Exactly solvable pieces for the spin-1/2 Heisenberg model on the star lattice, J = (1, 1)

Spins 1/2 sit on the infinite star lattice (3.12²). Its 2D cell has six sites (A1 to A6), and A6(0,−1) is A6 shifted by (0,−1) cells. Each cell's nine bonds form two symmetry classes:
class 1, J₁ = 1: A1–A2, A1–A3, A2–A3, A4–A5, A4–A6, A5–A6 (making triangles)
class 2, J₂ = 1: A1–A6(0,−1), A2–A4, A3–A5(−1,0) (making dimers)
H = Σ J Sᵢ·Sⱼ counts each bond once, with ħ = 1. Bound the ground-state energy per site, e.

Decimal bounds are rounded outwards (lower ones down, upper ones up). Gaps and percentages come from the printed numbers.

Let cₖ be the mean of ⟨S·S⟩ over class k. The classes have 1 and 1/2 bonds per site, so e = c₁ + (1/2)c₂. An operator inequality on a small piece, averaged over its symmetry copies, constrains c₁ and c₂ in any state. Minimizing e under such constraints gives a lower bound. A piece's sites are numbered as listed, and a sum of spins shares its letter with its quantum number.

Single bonds allow −3/4 ≤ c₁, c₂ ≤ 1/4, so e ≥ −9/8, with the optimum c = (−3/4, −3/4).

Stars.
(a) On the three-arm star {A1, A2, A3, A6(0,−1)}, K = S₂+S₃+S₄ and T = S₁+K give S₁·K = (1/2)T(T+1) − (1/2)K(K+1) − 3/8, with minimum −5/4 at (K, T) = (3/2, 1) (next −3/4 at (1/2, 0), then 1/4 at (1/2, 1)). Its bonds 1–2, 1–3 (class 1) and 1–4 (class 2) give 2c₁ + c₂ ≥ −5/4, which the last optimum's −9/4 violates.
By (a), e = (1/2)(2c₁ + c₂) ≥ −5/8, now at c = (−1/4, −3/4).

Simplices.
(b) On the triangle {A1, A2, A3}, T = S₁+S₂+S₃ gives S₁·S₂ + S₁·S₃ + S₂·S₃ = (1/2)T(T+1) − 9/8, with minimum −3/4 at T = 1/2 (next 3/4 at 3/2). Its three bonds of class 1 give 3c₁ ≥ −3/4, which the last optimum's −3/4 just meets.
They gain nothing, as c = (−1/4, −3/4) still satisfies the one inequality kept for these pieces.

Pieces with weighted inner bonds.
(c) On the tailed triangle {A1, A6(0,−1), A2, A3}, K = S₃+S₄, L = S₂+K and T = S₁+L give 2S₁·L + S₃·S₄ = T(T+1) − L(L+1) + (1/2)K(K+1) − 3/2, with minimum −9/4 at (K, L, T) = (0, 1/2, 0) and (1, 3/2, 1) (next −5/4 at (1, 1/2, 0)). Its bonds 1–3, 1–4, 3–4 (class 1) and 1–2 (class 2), counted with their weights, give 5c₁ + 2c₂ ≥ −9/4, which the last optimum's −11/4 violates.
By c₂ ≥ −3/4 and (c), e = (1/10)c₂ + (1/5)(5c₁ + 2c₂) ≥ −3/40 − 9/20 = −21/40, now at c = (−3/20, −3/4).

Trial states give upper bounds.
Point the spins in a plane, with A1 at 0°, A2 at 120°, A3 at 240°, A4 at 300°, A5 at 60°, A6 at 180° in every cell. Then c₁ = (1/4)cos 120° and c₂ = (1/4)cos 180°, so e ≤ −1/4 = −0.25.
Put A3, A4 and A6 down and A1, A2 and A5 up in every cell. Then 4 of 6 and 3 of 3 bonds are antiparallel, so c = (−1/12, −1/4) and e ≤ −5/24 < −0.2083.
On each antiparallel bond, with i up and j down, now apply exp(−2iθ SˣᵢSʸⱼ), and write s = sin θ, u = cos θ. These gates commute, and a partner of spin S shortens a site's mean spin by u^(2S). Summing 2S over a site's partners gives m = 2 (A1, A2, A4, A6) and 3 (A3, A5). With g = uᵐ⁻¹, a gated bond's ⟨S·S⟩ is multiplied by gᵢgⱼ + s(gᵢ + gⱼ), and any other's by u^(2S) for each partner that its ends don't share:
  c₁ = (1/12)u² − (1/6)u³ − (1/6)su − (1/6)su²
  c₂ = −(1/6)u² − (1/12)u⁴ − (1/3)su − (1/6)su²
At s = 0.49, c ≈ (−0.1803, −0.3792) and e ≤ −0.3699.
Or isolate the bonds {A1, A3}, {A2, A4} and {A5, A6}, repeated in every cell. Rotation-averaged ground states make all other bonds vanish. So e ≤ (−3 × 3/4)/6 = −3/8 = −0.375.

Each row keeps the pieces above it, except in the last column. Gaps run from the exact fractions above to the −3/8 of the product of pieces, relative to its magnitude.
pieces added | inequalities kept for these pieces (the strongest for each left side) | e ≥ | gap | e ≥ from these and single bonds
single bonds | 4 | −1.1250 | 200% | −1.1250
stars | 3 | −0.6250 | 67% | −0.6250
simplices | 1 | −0.6250 | 67% | −0.6250
pieces with weighted inner bonds | 3 | −0.5250 | 40% | −0.5250
The last column also rests on:
  for simplices, e = (1/2)c₂ + (1/3)(3c₁) ≥ −3/8 − 1/4 = −5/8
Of the inequalities kept in all rows together, four aren't printed above, as no bound in the table needs them.

So −0.5250 ≤ e ≤ −0.3750. The product of pieces, with c = (−1/4, −1/4), leaves slack 1/2 in c₂ ≥ −3/4 and 1/2 in (c). Multiplied by 1/10 and 1/5, that is 33% and 67% of the gap of 3/20. With e ≤ −3/8, the inequalities above force −0.250 ≤ c₁ ≤ 0.000; c₂ ≤ −0.250.

Varying J₂ alone needs no new inequality. The bound is then a broken line:
J₂ | optimal c | e ≥
0 to 4/5 | (−1/4, −1/2) | −1/4 − (1/4)J₂
4/5 to 2 | (−3/20, −3/4) | −3/20 − (3/8)J₂